A spin-4 Bose gas with collision energies 3, 1, 3, 0, 6: bounds for all particle numbers

N bosons of spin f = 4 share one spatial mode, so each has 9 states. With n_F the number of pairs of total spin F = 0, 2, 4, 6, 8,
H = 3 n₀ + n₂ + 3 n₄ + 6 n₈.
Bound the ground-state energy E_N for every N, and the energy per pair e = lim 2E_N/N².

Bounds are rounded outwards (lower ones down, upper ones up). Gaps and percentages come from the printed numbers.

The energy per pair is linear in the fractions x_F of pairs with each F, and any condensate bounds it from above. In one Zeeman state the x_F are squared Clebsch–Gordan coefficients, and the energies are about 6 for |4⟩, 3.2 for |3⟩, 3.529 for |2⟩, 3.106 for |1⟩ and 3.248 for |0⟩. The lowest has x = (0, 50/231, 180/1001, 7/33, 56/143). Among all superpositions of two Zeeman states, the following have the two lowest interior minima. The state √p |3⟩ + √(1 − p) |−2⟩ has (16/5) p² + (2523/715) (1 − p)² + (3533/2145) p(1 − p), which is 143593/68750 ≤ 2.0887 at p = 0.532. The state √p |3⟩ + √(1 − p) |−1⟩ has (16/5) p² + (9326/3003) (1 − p)² + (30/13) p(1 − p), which is at most 2.1528 at p = 0.488. Varying all 9 amplitudes gives e ≤ 2.0253, with x ≈ (0.001, 0.200, 0.104, 0.443, 0.252).

For k = 1, …, 8, the rank-k multipole's square, N + 2 Σ R_k(F) n_F with the 6j symbol R_k(F) = 9{4 4 F; 4 4 k}, isn't negative. So G_k = Σ R_k(F) x_F ≥ −1/(N − 1), which tends to 0. Minimizing over the x_F under such conditions bounds e from below. Start from e ≥ 0 at x₆ = 1, and each time impose the violated one that gains most. Only the closest runners-up are named, and bounds come from the unrounded minima.
1. G₃ = (−770 x₀ − 167 x₂ + 365 x₄ − 119 x₆ + 196 x₈)/770 is −0.155 there. Imposing G₃ ≥ 0 gives e ≥ 0.7376, at x₄ = 119/484 and x₆ = 365/484. In its place, G₂ (which was −0.51) would give 0.4725.
2. G₂ = (1540 x₀ + 883 x₂ − 230 x₄ − 791 x₆ + 784 x₈)/1540 is −0.424 there. Imposing G₂ ≥ 0 gives e ≥ 1.2275, at x₂ ≈ 0.378, x₄ ≈ 0.283 and x₆ ≈ 0.339. In its place, G₁ (which was −0.085) would give 1.0489.
3. G₁ = (−20 x₀ − 17 x₂ − 10 x₄ + x₆ + 16 x₈)/20 is −0.446 there. Imposing G₁ ≥ 0 gives e ≥ 2.0155, at x₂ ≈ 0.202, x₄ ≈ 0.103, x₆ ≈ 0.444 and x₈ ≈ 0.251. In its place, G₆ (which was −0.021) would give 1.2707.
All 8 now hold. As Σ x_F = 1,
3 x₀ + x₂ + 3 x₄ + 6 x₈ = 2594/1287 + (932/195) G₃ + (311/117) G₂ + (3793/2145) G₁ + (697/143) x₀,
so for every N, (2594/1287) N(N − 1) − (11848/1287) N ≤ 2E_N ≤ 2.0253 N(N − 1).

Unrounded, the best condensate has G₁ ≈ 0, G₂ ≈ 0.0013, G₃ ≈ 0, G₄ ≈ 0.13, G₅ ≈ 0.25, G₆ ≈ 0.030, G₇ ≈ 0.11, G₈ ≈ 0.12. With its energy rounded up to 2.0253, the excess of 0.0098 over 2.0155 comes from the certificate's terms (multiplier times value in the unrounded state), led by (697/143)·0.00129 for x₀ (64%) and (311/117)·0.00129 for G₂ (35%). The other 1% is rounding.

Any q of the bosons have at least the q-particle ground energy, so that energy per pair also bounds e. It can be taken for the plain H, or after subtracting the best multiples of the G_k.
q | levels | e ≥, plain | e ≥, with G_k | gap | time
2 | 5 | 0.0000 | 2.0155 | 0.96% | <1 ms
3 | 13 | 0.5453 | 2.0155 | 0.96% | 80 ms
4 | 33 | 0.7925 | 2.0155 | 0.96% | 0.1 s
6 | 151 | 1.1921 | 2.0155 | 0.96% | 0.3 s
8 | 526 | 1.4430 | 2.0155 | 0.96% | 0.7 s
Gaps are shares of 137/45 − 2.0253, the gain over the mean pair energy. So 2.0155 ≤ e ≤ 2.0253. With the energy capped at that upper bound, the linear program proves that the optimal condensate has x₀ ≤ 0.003 and a spin per boson, √(20 G₁), of at most 0.34.

At finite N, the bounds on E_N are:
N | ≥ (same certificate) | ≥ (linear program at this N) | ≤ (diagonalization) | ≤ (condensate)
6 | 2.6 | 4.7 | 17.9 | 30.4
8 | 19.6 | 19.6 | 40.5 | 56.8
9 | 31.1 | 31.1 | 52.7 | 73.0
12 | 77.7 | 77.7 | 108.0 | 133.7
16 | 168.2 | 168.2 | 208.3 | 243.1